Band bottom of a centred rectangular array of quantum dots with plane group c2mm

A particle in the infinite continuum has H = −∇²/(4π²) + V. The cell is spanned by perpendicular vectors of lengths 1 and 1.5, with the extra translation (1/2, 1/2). With centres in fractional coordinates, V = −1.5 in a disc of radius 0.41 centred at (0, 1/2); and V = 0 elsewhere. Bound its least energy E₀.

Bounds are rounded outwards (lower ones down, upper ones up), and each term in a sum's upper bound is rounded up. Percentage widths come from the printed numbers.

The discs fill f = 2×π×0.41²/1.5 ≈ 0.7041356 of the cell. So ⟨V⟩ ≈ −1.056203, its variance is σ² ≈ 0.4687, and −1.5 ≤ E₀ ≤ −1.056. Wave vectors are listed in the reciprocal basis, so exp(2πi G·r) is periodic for integers G = (h, j) with h + j even, and |G|² = h² + (4/9)j². The ground state is periodic, and every wave but the constant has kinetic energy t = |G|² ≥ 13/9. Temple's bound is ⟨V⟩ − σ²/(13/9 − 1.5 − ⟨V⟩) ≥ −1.525, no better than min V. Capping all those t at 13/9 lowers H to 13/9 + V minus 13/9 times the projector on the constant. So E is a lower bound if 13/9 + V − E is positive, with harmonic mean at least 13/9. At E = −1.264 that mean is 1/(0.7041356/(13/9 − 0.236) + 0.2958644/(13/9 + 1.264)) ≈ 1.4453.

The Fourier coefficients are V(G) = V f F S, where F = 2J₁(x)/x at x = 2π|G| × radius, and S is the mean of exp(−2πi G·r) over the centres. Let w sum |V(G)|² over a set of equivalent G, so that by Parseval the w total σ². Off the constant, H ≥ t − 1.5, so by the Schur complement any E below −1/18 with Σ w/(t − 1.5 − E) ≤ ⟨V⟩ − E is a lower bound. Try E = −1.253, with F and w calculated from unrounded values:

G | count | t | x | F | S | w | w/(t − 0.247) ≤
(1, 1) | 4 | 13/9 | 3.10 | 0.195 | −1 | 0.1703 | 0.1423
(0, 2) | 2 | 16/9 | 3.43 | 0.096 | 1 | 0.02052 | 0.0135
(2, 0) | 2 | 4 | 5.15 | −0.132 | 1 | 0.03903 | 0.0104
(1, 3) | 4 | 5 | 5.76 | −0.110 | −1 | 0.05391 | 0.0114
(2, 2) | 4 | 52/9 | 6.19 | −0.076 | 1 | 0.02566 | 0.0047
(0, 4) | 2 | 64/9 | 6.87 | −0.013 | 1 | 0.000368 | 0.0001
(3, 1) | 4 | 85/9 | 7.92 | 0.056 | −1 | 0.0140 | 0.0016
(2, 4) | 4 | 100/9 | 8.59 | 0.064 | 1 | 0.0180 | 0.0017

The remaining 0.1269, or 27% of σ², has t ≥ 109/9 and adds at most 0.0107. The total, 0.1964, is under ⟨V⟩ − E ≥ 0.1967, so E₀ ≥ −1.253, which beats −1.264.

In real space, cut out a disc of radius 0.45 around each dot, with a free (Neumann) wall, which can only lower the energy. These don't overlap, and H ≥ 0 between them. At E = −1.291 the radial solution J₀(qr) has q ≈ 2.872, no node, and u′/u ≈ −2.07 at r = 0.41. The outer solution, with decay rate 7.139 and no slope at the wall, has the lower value −2.08 there. Joined, they make a positive u with Hu ≥ Eu, so E₀ ≥ −1.291, which is no better than −1.253.

Now keep all waves below t = Λ, and write [g] for a function's matrix in them. Schur's bound subtracts ([V²] − [V]²)/(Λ − 1.5 − E) from [V]. Capping the kinetic energy at Λ replaces [V] by [1/(Λ + V − E)]⁻¹ − Λ + E, since a positive g is at least [1/g]⁻¹. Either way, E is a lower bound if t plus that matrix has no eigenvalue below E.

waves | Λ | Ritz (upper) | Schur | capped | width/(⟨V⟩ − E₀) | time
1 | 13/9 | −1.05 | −1.41 | −1.27 | 166% | 2 ms
7 | 4 | −1.173 | −1.217 | −1.210 | 28% | 3 ms
23 | 100/9 | −1.1857 | −1.1939 | −1.1934 | 5.8% | 3 ms
69 | 277/9 | −1.1885 | −1.1901 | −1.1901 | 1.2% | 8 ms
201 | 85 | −1.18902 | −1.18933 | −1.18933 | 0.23% | 56 ms
597 | 256 | −1.189100 | −1.189160 | −1.189160 | 0.045% | 0.7 s

So −1.189160 ≤ E₀ ≤ −1.189100. The table's percentages take ⟨V⟩ − E₀ as 0.132897. From 69 waves on, the width falls about as Λ^−1.5. The Ritz state has kinetic energy 0.10, and 86% of its weight in the discs, which fill 70%.

Second-order perturbation theory has Σw/t ≈ 0.1179 + 0.0115 + 0.0098 + 0.0108 + 0.0044 + 0.0001 + 0.0015 + 0.0016, plus at most 0.0105. Its energy, in [−1.225, −1.213], is provably too low.

At other strengths:

V scaled by | ⟨V⟩ | capped, one wave | E₀ from 201 waves
−1 | 1.056 | 0.671 | [0.8808, 0.8816]
0.25 | −0.264 | −0.283 | [−0.2738, −0.2737]
1 | −1.056 | −1.264 | [−1.18933, −1.18902]
4 | −4.225 | −5.638 | [−5.4104, −5.4088]